Hydrogen at the focus of a hard spheroid

Let r₁ and r₂ be the distances from z = −0.5 and z = 0.5 on the axis. An electron is kept to r₁ + r₂ < 5, with ψ = 0 on the boundary and H = −½∇² − 1/r₂, in atomic units. Enclose E, the lowest level with L_z = 1, in the 3D continuum.

Bounds are rounded outwards (lower ones down, upper ones up), as are the least and greatest ratios before they are added. Gaps come from the printed numbers.

Removing the wall gives E ≥ −1/8. The ball of radius 2 about the nucleus fits inside, so a local-energy bound in it gives E ≤ 1.577. The ball of radius 3 contains the cavity, so a local-energy bound in it gives E ≥ 0.4812.

With ξ, η = (r₁ ± r₂) and ψ = (x + iy) f(ξ)g(η), 2r₁r₂(H − ε)ψ/ψ = α(ξ) + β(η), where
  αf = (1 − ξ²)f″ − 4ξf′ − (½εξ² + ξ)f,
  βg = (η² − 1)g″ + 4ηg′ + (½εη² − η)g.
For positive f and g that vanish at the wall, min α + min β ≥ 0 proves E ≥ ε, and max α + max β ≤ 0 proves E ≤ ε, since (H − ε)ψ/ψ then has one sign (Barta). Put ξ = 1 + 4t in f and η = 1 − 2t in g, with derivatives in t from now on. When a quotient's numerator and denominator are expanded in t^j(1 − t)^(n − j), it is a weighted mean of the ratios of their coefficients.

At ε = 0.89:
  αf = −(½t + t²)f″ − (1 + 4t)f′ − (1.445 + 7.56t + 7.12t²)f, and a finite α needs f″(1) = −(10/3)f′(1),
  f = (1 − t)(16 − 7t − 6t² + 3t³) = 16 − 23t + t² + 9t³ − 3t⁴,
  α = (−0.12 + 1.155t − 4.33t² + 6.865t³ + 20.04t⁴ − 21.36t⁵)/(16 − 7t − 6t² + 3t³),
  with ratios −0.12/16 ≈ −0.0075, 0.555/73 ≈ 0.0076, −0.91/126 ≈ −0.0072, −0.395/103 ≈ −0.0038, 24.8/40 ≈ 0.6200, 2.25/6 ≈ 0.3750.
  βg = −(t − t²)g″ − (2 − 4t)g′ − (0.555 − 0.22t − 1.78t²)g,
  g = 21 − 6t − 3t² + t³,
  β = (0.345 + 1.95t − 4.275t² + 6.105t³ − 5.12t⁴ + 1.78t⁵)/(21 − 6t − 3t² + t³),
  with ratios 0.345/21 ≈ 0.0164, 3.675/99 ≈ 0.0371, 6.975/183 ≈ 0.0381, 8.43/166 ≈ 0.0508, 3.79/74 ≈ 0.0512, 0.785/13 ≈ 0.0604.
Since −0.008 + 0.016 > 0, E ≥ 0.89.

At ε = 0.93:
  αf = −(½t + t²)f″ − (1 + 4t)f′ − (1.465 + 7.72t + 7.44t²)f,
  f = (1 − t)(32 − 13t − 14t² + 6t³ + 2t⁴ − t⁵) = 32 − 45t − t² + 20t³ − 4t⁴ − 3t⁵ + t⁶,
  α = (−1.88 + 0.005t + 0.79t² − 5.99t³ + 9.91t⁴ − 4.615t⁵ − 7.16t⁶ + 7.44t⁷)/(32 − 13t − 14t² + 6t³ + 2t⁴ − t⁵),
  with ratios −1.88/32 ≈ −0.0588, −13.155/211 ≈ −0.0623, −38.66/580 ≈ −0.0667, −67.765/861 ≈ −0.0787, −71.85/746 ≈ −0.0963, −42.33/378 ≈ −0.1120, −19.8/104 ≈ −0.1904, −1.5/12 ≈ −0.1250.
  βg = −(t − t²)g″ − (2 − 4t)g′ − (0.535 − 0.14t − 1.86t²)g,
  g = 39 − 11t − 6t² + 2t³,
  β = (1.135 + 3.345t − 9.79t² + 13.63t³ − 10.88t⁴ + 3.72t⁵)/(39 − 11t − 6t² + 2t³),
  with ratios 1.135/39 ≈ 0.0291, 9.02/184 ≈ 0.0490, 14.94/340 ≈ 0.0439, 15.68/308 ≈ 0.0509, 6.065/137 ≈ 0.0443, 1.16/24 ≈ 0.0483.
Since −0.058 + 0.051 < 0, E ≤ 0.93.

Polynomials fitted to flatten α and β do better, and are checked exactly. Numerical solutions guide the fits and each ε. The ranges are taken at ε ≈ E, and gaps are relative to the rise 1.04 above the free level. Degree 3 gave no enclosure.
degree | range of α | range of β | lower | upper | relative gap | seconds
2 | 4.7 | 0.073 | 0.8 | 2.4 | 1.5 | 0.1
4 | 0.13 | 4.4e-4 | 0.899 | 0.943 | 0.042 | 0.2
6 | 0.0019 | 1.2e-6 | 0.91896 | 0.91954 | 5.6e-4 | 0.1
8 | 1.6e-5 | 1.9e-9 | 0.9192485 | 0.9192534 | 4.7e-6 | 0.2
11 | 3.4e-9 | 3.2e-14 | 0.9192509335 | 0.9192509347 | 1.2e-9 | 0.2
α and β approach the separation constants −0.04355 and 0.04355 (uncertified).

Varying the wall's ξ:
wall's ξ | lower | upper
3.8 | 2.00104 | 2.00105
5 | 0.91925 | 0.91926
6.6 | 0.36455 | 0.36456
8.2 | 0.13352 | 0.13353